Random isotopes in a harmonic plane of coupled ladders: the zero-point energy

Atoms of mass 1 on the infinite plane of coupled ladders (a square lattice whose horizontal bonds are, column by column, rungs and links) have one displacement x each. A site has 2 leg bonds, 1 rung bond and 1 link bond. A bond costs ½K(x_i − x_j)², with K = 2 (leg), 6 (rung) and 1 (link), and each site has a tether x². Independently, with probability 1/2, each atom has its mass multiplied by 1/9.
Bound the quantum ground-state energy per atom, e, with ħ = 1.

Bounds and ranges, including those in percent, are rounded outwards (lower ends down, upper ends up). Gaps and other percentages come from the printed bounds.

Let ξ = 1 or 9 be the factor on an atom's inverse mass, so that ξ_k = ⟨ξᵏ⟩ = 5, 41, 365, 3281, 29525. With D the force-constant matrix in mass-weighted coordinates, e = ½ tr √D per atom. This is 1.7310 to 1.7311 if every ξ = 1, and 5.1931 to 5.1932 if every ξ = 9. It is jointly concave in the ξ's and, as a trace norm, jointly convex in their square roots. By Jensen's inequality, the uniform crystal with ξ = 5 gives e ≤ 3.871, and that with ξ = 4 = ⟨√ξ⟩² gives e ≥ 3.462. The latter is also the energy of two pure domains, up to rounding.

At most μ₀ = 1 mode per atom can have ω > 0. The moments μ_k = tr Dᵏ per atom are sums over closed walks on the atoms. Staying has the weight 13/m, and stepping along a bond −K/m. Using one atom j times brings a factor ξ_j:
μ₁ = 13ξ₁ = 65
μ₂ = 169ξ₂ + 45ξ₁² = 8054
μ₃ = 2197ξ₃ + 1755ξ₁ξ₂ = 1161680
μ₄ = 28561ξ₄ + 30420ξ₁ξ₃ + 16539ξ₂² + 1392ξ₁²ξ₂ + 592ξ₁⁴ = 178824000
μ₅ = 371293ξ₅ + 494325ξ₁ξ₄ + 580710ξ₂ξ₃ + 45240ξ₁²ξ₃ + 45240ξ₁ξ₂² + 38480ξ₁³ξ₂ = 28752419800

Now 2e sums ω over the modes, and μ_k sums ω²ᵏ. By Hölder's inequality, e ≤ ½√(μ₀μ₁) ≤ 4.0312 and e ≥ ½√(μ₁³/μ₂) ≥ 2.9196. Polynomials that are nonnegative for ω ≥ 0 and have no odd power beyond ω, summed over the modes, do better:
(ω − 4)²(ω − 12)²(ω² + 32ω + 304) = ω⁶ − 368ω⁴ + 60160ω² − 393216ω + 700416 ≥ 0, so 786432e ≤ 700416μ₀ + 60160μ₁ − 368μ₂ + μ₃, or e ≤ 3.5714.
ω(ω − 7)²(ω − 13)²(491ω³ + 19640ω² + 277481ω + 1456000) = 491ω⁸ − 222357ω⁶ + 35830313ω⁴ − 3002019839ω² + 12057136000ω ≥ 0, so 24114272000e ≥ 3002019839μ₁ − 35830313μ₂ + 222357μ₃ − 491μ₄, or e ≥ 3.1955.

Such polynomials with n double roots need the moments up to μ_2n, and the best roots are Gauss nodes. The moments are exact, from an expansion in the fluctuations of ξ with the listed number of terms.
n | μ_2n/μ_(2n−1) | terms | e ≥ | e ≤ | gap/upper bound | seconds from n − 1 to n
2 | 154 | 508 | 3.202 | 3.569 | 10% | 0.003
3 | 166 | 2818 | 3.365 | 3.504 | 4.0% | 0.005
4 | 174 | 14380 | 3.429 | 3.491 | 1.8% | 0.01
5 | 179 | 69600 | 3.454 | 3.487 | 0.95% | 0.09
6 | 182 | 330514 | 3.4644 | 3.4835 | 0.55% | 0.6
7 | 184 | 1536372 | 3.4725 | 3.4824 | 0.28% | 4
In all, 3.4725 ≤ e ≤ 3.4824.

The random mixture lies 0.2% to 0.6% above two pure domains, so zero-point motion strictly favours demixing. At other probabilities, with n = 6 or the domains for the lower bound:
probability | μ₁ | μ₂ | e ≥ | e ≤ | excess over domains
0.1 | 23.4 | 1666.8 | 2.0772 (domains) | 2.0859 | at most 0.42%
0.25 | 39 | 3954 | 2.5965 (domains) | 2.6127 | at most 0.63%
0.75 | 91 | 12514 | 4.3328 | 4.3436 | 0.1% to 0.4%
0.9 | 106.6 | 15362.8 | 4.8474 | 4.8547 | 0.008% to 0.162%